Grand potential of free fermions on the CdSO₄ net with two types of bond at T = 1/2

The infinite CdSO₄ net has sites A and B in each cell (r₁,r₂,r₃). With a bare letter meaning cell 0, the bonds of type 1 are the translates of A–A(0,1,0), A–B and B–B(1,0,0); those of type 2 are the translates of A–B(0,0,−1). Spinless fermions hop with the one-particle matrix h, whose elements are −2 on type 1 and −1 on type 2, with site energies 1 measured from the chemical potential. With Boltzmann's constant 1, bound W = 1/2 − T ln 2 − Ω, where Ω is the grand potential per site.

Bounds are rounded outwards (lower ones down, upper ones up), and the gaps between them come from the printed numbers.

Over h's eigenvalues ε, Ω = ⟨ε⟩/2 − T⟨ln 2cosh(ε/2T)⟩. So W is the mean of g(x) = (1/2) ln cosh(√x) over the spectrum of x = h². As a sum of T ln(1 + x/ν²) over Matsubara frequencies ν, g has derivatives of alternating sign. The largest absolute row sum of h is 8, so x ≤ 64.

Summing the squares in a row of hᵏ gives the diagonal of h²ᵏ.
h²: 3×2² + 2×1² = 14; h⁴: 14² + 9×4² + 7×2² = 368; h⁶: 3×50² + 40² + 28² + 6×12² + 2×10² + 14×8² + 6×6² + 13×4² + 2² = 12272; h⁸: 368² + 3×184² + 4×152² + 2×148² + 104² + 2×96² + 4×88² + 6×40² + 14×32² + 4×24² + 2×20² + 39×16² + 21×8² + 2×4² = 471840.

For k = 0, 1, …, the moments mₖ = ⟨xᵏ⟩ begin 1, 14, 368, 12272, 471840, 20031424, 915484160, 44257597440. The means of (64 − x)xᵏ begin 50, 528, 11280, 313568, 10166336, 366526976.

A Gauss, Radau or Lobatto rule replaces the spectrum by a few weighted nodes with the same moments up to order K, fixing none, one or both ends of x's range as nodes. The others are the roots of a polynomial that is orthogonal under the weight which vanishes at those ends. The rule integrates a Hermite interpolant of g, whose remainder has one sign, so rules with a node at 0 give lower bounds and the others upper bounds.
K = 1: Lobatto gives (25/32) g(0) + (7/32) g(64), so W ≥ 0.799.
   Gauss gives g(14), so W ≤ 1.525.
K = 2: Radau gives (43/92) g(0) + (49/92) g(184/7), so W ≥ 1.180.
   Radau gives (625/668) g(264/25) + (43/668) g(64) ≈ 1.197 + 0.235, so W ≤ 1.432.
K = 3: Lobatto gives 0.39508 g(0) + 0.57967 g(235/11) + 0.025253 g(64) ≈ 0 + 1.139 + 0.092, so W ≥ 1.231.
   Gauss, from the roots of 43x² − 1780x + 9096, gives 0.7274 g(5.972) + 0.2726 g(35.42) ≈ 0.6394 + 0.7167, so W ≤ 1.357.
K = 4: Radau, from the roots of 1137x² − 65302x + 719848, gives 0.3112 g(0) + 0.5532 g(14.88) + 0.1356 g(42.56) ≈ 0 + 0.875 + 0.395, so W ≥ 1.270.
   Radau, from the roots of 8913x² − 303830x + 1197672, gives 0.6387 g(4.549) + 0.3490 g(29.54) + 0.01227 g(64) ≈ 0.4642 + 0.8275 + 0.0448, so W ≤ 1.337.
K = 5: Lobatto, from the roots of 149709x² − 7151478x + 63872576, gives 0.2706 g(0) + 0.51560 g(11.892) + 0.20665 g(35.877) + 0.007101 g(64) ≈ 0 + 0.7106 + 0.5473 + 0.0259, so W ≥ 1.283.
   Gauss, from the roots of 56009x³ − 4159442x² + 74481016x − 199402016, gives 0.5378 g(3.237) + 0.3947 g(22.81) + 0.06752 g(48.21) ≈ 0.305 + 0.806 + 0.211, so W ≤ 1.322.

Gaps are relative to the last row's midpoint, W ≈ 1.30, and some odd K are skipped.
K | W ≥ | W ≤ | gap/W
6 | 1.292 | 1.315 | 1.8%
7 | 1.296 | 1.310 | 1.1%
8 | 1.2993 | 1.3073 | 0.62%
10 | 1.3018 | 1.3049 | 0.24%
12 | 1.3027 | 1.3039 | 0.092%
14 | 1.30305 | 1.30353 | 0.037%
These rules and 14 exact moments took 0.2 s. The high-temperature series begins 7/2 − 46/3 + 6136/45 − 33422/21 ≈ −1467, with growing terms. Over a range of T, K = 8 gives:
T | W ≥ | W ≤
2 | 0.714930 | 0.714932
1 | 1.05024 | 1.05065
1/2 | 1.2993 | 1.3073
1/4 | 1.438 | 1.467
1/8 | 1.508 | 1.553

The derivatives of ½√x tanh(√x/2T) and of √x alternate too. At K = 14, the first gives the energy −1.0893 ≤ ⟨H − μN⟩ ≤ −1.0863 per site, hence for the entropy s = (⟨H − μN⟩ − Ω)/T, 0.1206 ≤ s ≤ 0.1277. The second gives −1.127 ≤ Ω ≤ −1.103 at T = 0.